Blume–Capel model on the stacked triangular lattice, with J₁, J₂, J₃, h and D

The infinite stacked triangular lattice consists of the integer points (x, y, z), with metric R² = x² + xy + y² + 2z². Each site has a spin S = 0 or ±1, and H = Σ J SᵢSⱼ + Σ D Sᵢ² − Σ h Sᵢ, counting each pair once, with couplings labelled by symmetry class.

class | R² | example | pairs per site
1 | 1 | (0,0,0) to (1,0,0) | 3
2 | 2 | (0,0,0) to (0,0,1) | 1
3 | 3 | (0,0,0) to (1,0,1), Δz = ±1 | 6

Bound the ground-state energy per site, E₀, for (J₁, J₂, J₃, h, D) = (3, 1, 1, 1, −1), (5, 3, 2, 11, 9), (5, 1, −2, 8, 9) and (5, 5, 5, 34, 16).

With spatial averages M = ⟨S⟩, Q = ⟨S²⟩ and C = ⟨SᵢSⱼ⟩, the energy per site is E = 3J₁C₁ + J₂C₂ + 6J₃C₃ − hM + DQ. An inequality that holds in every state of a small cluster can be averaged over all the cluster's symmetry images. That makes it a linear constraint on these moments in any configuration, periodic or not. Below, a, b, c, … are the values on a cluster's sites, in order, and brackets give the classes of their pairs. Each step adds a constraint that the last optimum violates, and minimizes E again. The steps were picked from a wider search, with the final certificate known.

For (3, 1, 1, 1, −1), E = −M − Q + 9C₁ + C₂ + 6C₃. Term by term, E ≥ −18 at the moments (M, Q, C₁, C₂, C₃) = (1, 1, −1, −1, −1).
On the pair a (0,0,0), b (1,0,1) [in class 3], the integer N = a+b has ⟨N⟩ = 2M and ⟨N²⟩ = 2Q + 2C₃, so N(N−1) ≥ 0 gives L₁ = −M + Q + C₃ ≥ 0. It was −1 at the last optimum; now linear programming gives E ≥ −17 at (0, 1, −1, −1, −1).
On the equilateral triangle a (0,0,0), b (1,0,0), c (0,1,0) [all pairs in class 1], (a+b+c)(a+b+c+1) ≥ 0 gives L₂ = M + Q + 2C₁ ≥ 0. It was −1; now E ≥ −25/2 at (0, 1, −1/2, −1, −1).
On (0,0,0), (0,1,0), (1,0,1) [ab in class 1; ac, bc in 3], (a+b+c)(a+b+c−1) ≥ 0 gives L₃ = −3M + 3Q + 2C₁ + 4C₃ ≥ 0. It was −2; now E ≥ −39/4 at (−1/2, 1, −1/4, −1, −1).
On the sites of L₃, (a+b+c)(a+b+c+1) ≥ 0 gives L₄ = 3M + 3Q + 2C₁ + 4C₃ ≥ 0. It was −3; now E ≥ −19/2 at (0, 1, −1/2, −1, −1/2).
On (0,0,0), (1,0,0), (0,0,1) [ab in 1; ac in 2; bc in 3], (a+b+c)(a+b+c−1) ≥ 0 gives L₅ = −3M + 3Q + 2C₁ + 2C₂ + 2C₃ ≥ 0. It was −1; now E ≥ −9 at (0, 1, −1/2, −1/2, −1/2).
On the sites of L₂, ab + ac + bc ≥ −1 in all 3³ states, so L₆ = 1 + 3C₁ ≥ 0. It was −1/2; now E ≥ −97/12 at (0, 1, −1/3, −7/12, −7/12).
On the sites of L₃, ab + ac + bc ≥ −1 in all 3³ states, so L₇ = 1 + C₁ + 2C₃ ≥ 0. It was −1/2; now E ≥ −62/9 at (−1/9, 1, −1/3, −1, −1/3).
On a (0,0,0), b (1,0,0), c (0,1,0), d (0,0,1), e (1,0,1), f (0,1,1) [ab, ac, bc, de, df, ef in 1; ad, be, cf in 2; ae, af, bd, bf, cd, ce in 3], N = a+b+c+d+e+f has ⟨N⟩ = 6M and ⟨N²⟩ = 6Q + 12C₁ + 6C₂ + 12C₃, so N(N−1) ≥ 0 gives L₈ = −M + Q + 2C₁ + C₂ + 2C₃ ≥ 0. It was −11/9; now E ≥ −17/3 at (1/3, 1, −1/3, 2/3, −1/3).
The certificate is E + 17/3 = (5/3)L₆ + 2L₇ + L₈ + 2(1 − Q), in which no term is negative. From above, a search of periodic cells suggests S = −1 where 2x − 2y + 3z ≡ 0, 1, 3 mod 6; otherwise S = +1 (6-site cell). Per cell SᵢSⱼ sums to −6 over 18, 2 over 6 and −12 over 36 pairs, and the moments are (0, 1, −1/3, 1/3, −1/3), so E₀ = −17/3.
Relative to the ordering energy (a uniformly random configuration’s energy minus this one’s), −2/3 + 17/3 = 5, the gap went 247%, 227%, 137%, 82%, 77%, 67%, 48%, 24%, 0, and dropping one constraint reopens it to 33% (L₆), 20% (L₇) or 24% (L₈). The simpler choice of S = −1 where x − y ≡ 0 mod 3; otherwise S = +1 (3-site cell) has moments (1/3, 1, −1/3, 1, −1/3), so the certificate's nonzero term is L₈ = 1/3, and it lies 1/3 above the lower bound.

For (5, 3, 2, 11, 9), E = −11M + 9Q + 15C₁ + 3C₂ + 12C₃. With L₁ to L₈, E ≥ −21/5 at (1, 13/15, −1/3, 4/15, 4/15).
On (0,0,0), (a)(a−1) ≥ 0 gives L₉ = −M + Q ≥ 0. It was −2/15; now E ≥ −4 at (1, 1, −1/3, 1/3, 1/6).
On the sites of L₂, (a+b+c)(a+b+c−1) ≥ 0 gives L₁₀ = −M + Q + 2C₁ ≥ 0. It was −2/3; now E ≥ −2 at (1, 1, 0, 0, 0).
On the tetrahedron a (0,0,0), b (0,1,0), c (0,0,1), d (1,0,1), add these lines, whose means follow the arrows:
  −(a + c) − 2(b + d) → −6M
  2(b² + d²) → 4Q
  2(ab + cd) → 4C₁
  ac → C₂
  4bd + 2(ad + bc) → 8C₃
Over 3⁴ states the least sum is −1, so L₁₁ = 1 − 6M + 4Q + 4C₁ + C₂ + 8C₃ ≥ 0. It was −1; now E ≥ −4/3 at (1/3, 1, −1/3, 5/9, −5/18).
The certificate is E + 4/3 = (1/3)L₆ + 2L₈ + 3L₁₀ + L₁₁. Take S = 0 where 2x − 2y + 3z ≡ 0 mod 6; S = −1 for 2, 5; otherwise S = +1 (6-site cell). Per cell SᵢSⱼ sums to −6 over 18, 4 over 6 and −12 over 36 pairs, and the moments are (1/6, 5/6, −1/3, 2/3, −1/3), so E₀ = −4/3.
Relative to the ordering energy, 6 + 4/3 = 22/3, the gap went 39%, 36%, 9.1%, 0, and dropping one constraint reopens it to 0.41% (L₆), 25% (L₈), 27% (L₁₀) or 9.1% (L₁₁). The simpler choice of S = −1 where x − y ≡ 0 mod 3; S = +1 for 2; otherwise S = 0 (3-site cell) has moments (0, 2/3, −1/3, 2/3, −1/3), so the certificate's nonzero term is L₁₁ = 1/3, and it lies 1/3 above the lower bound.

For (5, 1, −2, 8, 9), E = −8M + 9Q + 15C₁ + C₂ − 12C₃. With L₁ to L₁₁, E ≥ −13 at (0, 0, 0, −1, 1).
On (0,0,0), (0,0,1) [in class 2], (a+b)(a+b+1) ≥ 0 gives L₁₂ = M + Q + C₂ ≥ 0. It was −1; now E ≥ −25/2 at (1/2, 1/2, 0, −1, 1).
On the sites of L₃, (a+b−c)(a+b−c−1) ≥ 0 gives L₁₃ = −M + 3Q + 2C₁ − 4C₃ ≥ 0. It was −3; now E ≥ −23/4 at (1/2, 1, −1/4, −1, 1/2).
On the sites of L₁₂, (a+b)(a+b−1) ≥ 0 gives L₁₄ = −M + Q + C₂ ≥ 0. It was −1/2; now E ≥ −16/3 at (1/3, 1, −1/3, −2/3, 1/2).
On a (0,0,0), b (1,0,0), c (0,1,0), d (0,0,1), e (1,0,1), f (0,1,1), add:
  −(a + b + c + d + e + f) → −6M
  a² + b² + c² + d² + e² + f² → 6Q
  2(ab + ac + bc + de + df + ef) → 12C₁
  −3(ae + af + bd + bf + cd + ce) → −18C₃
Over 3⁶ states the least sum is −6, so L₁₅ = 1 − M + Q + 2C₁ − 3C₃ ≥ 0. It was −1/2; now E ≥ −11/3 at (0, 2/3, −1/3, −2/3, 1/3).
The certificate is E + 11/3 = (1/3)L₆ + (19/6)L₁₀ + (1/2)L₁₃ + L₁₄ + (10/3)L₁₅. Take S = −1 where 2x − 2y + 3z ≡ 0, 1 mod 6; S = +1 for 3, 4; otherwise S = 0 (6-site cell). Per cell SᵢSⱼ sums to −6 over 18, −4 over 6 and 12 over 36 pairs, which matches the optimum, so E₀ = −11/3.
Relative to the ordering energy, 6 + 11/3 = 29/3, the gap went 97%, 91%, 22%, 17%, 0, and dropping one constraint reopens it to 16% (L₁₀), 3.4% (L₁₃), 1.7% (L₁₄) or 17% (L₁₅). Dropping just L₆ costs nothing. For general couplings the multipliers are (3J₁ + 2J₂ − 2h)/3 on L₆, (12J₃ + 5h + D − 6J₂)/6 on L₁₀, (D − h)/2 on L₁₃, J₂ on L₁₄ and (2h − 6J₃ − 2D)/3 on L₁₅. Varying h alone, the proof holds for 21/5 ≤ h ≤ 17/2. Above 17/2 the structure is beaten by S = −1 where 2x − 2y + 3z ≡ 0 mod 6; S = 0 for 1, 5; otherwise S = +1 (6-site cell), with moments (1/3, 2/3, −1/6, −1/3, 1/3).

For (5, 5, 5, 34, 16), E = −34M + 16Q + 15C₁ + 5C₂ + 30C₃. With L₁ to L₁₅, E ≥ −57/4 at (1, 1, 0, 0, 1/8).
On the sites of L₁, −a − b + ab ≥ −1 in all 3² states, so L₁₆ = 1 − 2M + C₃ ≥ 0. It was −7/8; now E ≥ −9 at (1/2, 1/2, 0, 0, 0).
On the sites of L₈, N = a+b+c+d+e+f has ⟨N⟩ = 6M and ⟨N²⟩ = 6Q + 12C₁ + 6C₂ + 12C₃, so (N−1)(N−2) ≥ 0 gives L₁₇ = 1 − 9M + 3Q + 6C₁ + 3C₂ + 6C₃ ≥ 0. It was −2; now E ≥ −13/2 at (1/3, 2/3, 1/6, 1/3, −1/3).
On the sites of L₁₅, add:
  −3(a + b + c + d + e + f) → −18M
  2(a² + b² + c² + d² + e² + f²) → 12Q
  −(ad + be + cf) → −3C₂
  3(ae + af + bd + bf + cd + ce) → 18C₃
Over 3⁶ states the least sum is −3, so L₁₈ = 1 − 6M + 4Q − C₂ + 6C₃ ≥ 0. It was −2/3; now E ≥ −17/3 at (1/6, 5/6, 2/3, −2/3, −2/3).
The certificate is E + 17/3 = L₈ + (3/4)L₁₁ + (3/2)L₁₆ + (5/3)L₁₇ + (7/4)L₁₈. Take S = 0 where 2x − 2y + 3z ≡ 0 mod 6; S = −1 for 2, 4; otherwise S = +1 (6-site cell). Per cell SᵢSⱼ sums to 12 over 18, −4 over 6 and −24 over 36 pairs, which matches the optimum, so E₀ = −17/3.
Relative to the ordering energy, 32/3 + 17/3 = 49/3, the gap went 53%, 20%, 5.1%, 0, and dropping one constraint reopens it to 1.2% (L₁₁), 1.2% (L₁₆), 20% (L₁₇) or 5.1% (L₁₈). Dropping just L₈ costs nothing. As C₂ = −2/3 + 5L₈ − 2L₁₁ + 2L₁₆ − (1/3)L₁₇ + L₁₈, any configuration within ε of E₀ has −2/3 − (8/3)ε ≤ C₂ ≤ −2/3 + 5ε.

The searches whose results were kept took 1 s.